Three strictly correlated electrons in a dot of 15 squares

In the continuous plane, the density ρ is constant on unit squares, listed with their lowest corners: A (2,0) 0.2, B (3,0) 0.1, C (0,1) 0.5, D (1,1) 0.3, E (2,1) 0.1, F (3,1) 0.1, G (4,1) 0.1, H (0,2) 0.5, J (1,2) 0.3, K (2,2) 0.1, L (3,2) 0.1, M (4,2) 0.1, P (1,3) 0.3, Q (2,3) 0.1, R (3,3) 0.1. Pairs at distance d repel with w = 1/√(d² + 1). V is the least mean repulsion of any plan, a joint distribution of the 3 positions with density ρ.

Bounds on V are rounded outwards (lower ones down, upper ones up), and the constant κ is rounded up. Gaps come from the printed numbers.

With ∫rρ = (5.4, 6.3) and ∫r²ρ = 30.40, the mean d² of a pair is at most (30.40 − 68.85/3) = 7.45, which would need a fixed centre of mass. As w is falling and convex in d², V ≥ 1.032.

A plan on cell centres becomes a continuous one, with the same distances, when all particles slide together across their cells. This one gives V ≤ 1.214:
probability | cells | d² | repulsion, rounded
0.1 | AHK | 8, 4, 4 | 0.3333 + 0.4472 + 0.4472 = 1.2277
0.1 | AHP | 8, 10, 2 | 0.3333 + 0.3015 + 0.5774 = 1.2122
0.1 | BCJ | 10, 8, 2 | 0.3015 + 0.3333 + 0.5774 = 1.2122
0.1 | CEP | 4, 5, 5 | 0.4472 + 0.4082 + 0.4082 = 1.2636
0.1 | CFP | 9, 5, 8 | 0.3162 + 0.4082 + 0.3333 = 1.0577
0.1 | CGJ | 16, 2, 10 | 0.2425 + 0.5774 + 0.3015 = 1.1214
0.1 | CJM | 2, 17, 9 | 0.5774 + 0.2357 + 0.3162 = 1.1293
0.1 | DHL | 2, 5, 9 | 0.5774 + 0.4082 + 0.3162 = 1.3018
0.1 | DHQ | 2, 5, 5 | 0.5774 + 0.4082 + 0.4082 = 1.3938
0.1 | DHR | 2, 8, 10 | 0.5774 + 0.3333 + 0.3015 = 1.2122

For a lower bound, take any plan and round each coordinate up or down at random, independently and without bias, to a mesh of spacing h. That adds a variance of h²/6 on average, so if w″ ≤ κ the repulsion rises by at most κh²/6 for each pair and axis, or κh² in all. Here w″ peaks at d² = 1.5, and κ = 0.203 suffices. Whatever the plan, each cell's weight goes equally to its corners, giving node occupations m. So for any potential u on the nodes, the rounded plan costs at least the mesh bound, Σmu + min(repulsion − Σu), minimized over all their configurations. For h = 1, with an optimal u rounded:
y = 0, x = 2, 3, 4: m = 0.05, 0.075, 0.025; u = 0.22, 0.146, 0.045
y = 1, x = 0, 1, 2, 3, 4, 5: m = 0.125, 0.2, 0.15, 0.125, 0.075, 0.025; u = 0.345, 0.474, 0.467, 0.286, 0.142, 0
y = 2, x = 0, 1, 2, 3, 4, 5: m = 0.25, 0.4, 0.2, 0.1, 0.1, 0.05; u = 0.44, 0.71, 0.647, 0.371, 0.174, 0.023
y = 3, x = 0, 1, 2, 3, 4, 5: m = 0.125, 0.275, 0.2, 0.1, 0.075, 0.025; u = 0.396, 0.553, 0.507, 0.339, 0.154, 0.005
y = 4, x = 1, 2, 3, 4: m = 0.075, 0.1, 0.05, 0.025; u = 0.277, 0.272, 0.186, 0.062
Rounded down, Σmu is 1.2638 and the minimum is −0.1512, with particles at (1, 1), (0, 3) and (3, 3).

Finer meshes, with upper bounds from sliding plans across cells of side h (the best of which stands for V in gap/V), give
h | nodes | mesh bound | κh², rounded up | V ≥ | V ≤ | gap/V | time
1 | 25 | 1.112 | 0.203 | 0.909 | 1.214 | 26% | 0.02 s
1/2 | 79 | 1.143 | 0.051 | 1.092 | 1.172 | 6.9% | 0.06 s
1/3 | 163 | 1.150 | 0.023 | 1.127 | 1.163 | 3.1% | 0.5 s
1/4 | 277 | 1.1531 | 0.0127 | 1.1404 | 1.1599 | 1.7% | 1 s

Averages over the finest plan (uncertified):
one electron in | the others' centre | nearest neighbour
A, around (2.5, 0.5) | (1.4, 2.7) | 2.4
B, around (3.5, 0.5) | (1.1, 2.4) | 2.8
C, around (0.5, 1.5) | (2.3, 2.3) | 1.8
D, around (1.5, 1.5) | (2.1, 2.7) | 1.7
E, around (2.5, 1.5) | (0.9, 2.6) | 2.1
F, around (3.5, 1.5) | (1.0, 2.3) | 2.6
G, around (4.5, 1.5) | (1.0, 2.2) | 3.1
H, around (0.5, 2.5) | (2.5, 2.0) | 1.8
J, around (1.5, 2.5) | (2.1, 1.6) | 1.7
K, around (2.5, 2.5) | (1.0, 1.8) | 2.0
L, around (3.5, 2.5) | (0.8, 2.0) | 2.5
M, around (4.5, 2.5) | (1.0, 2.1) | 3.0
P, around (1.5, 3.5) | (1.8, 1.4) | 1.9
Q, around (2.5, 3.5) | (1.3, 1.6) | 2.2
R, around (3.5, 3.5) | (1.1, 1.9) | 2.8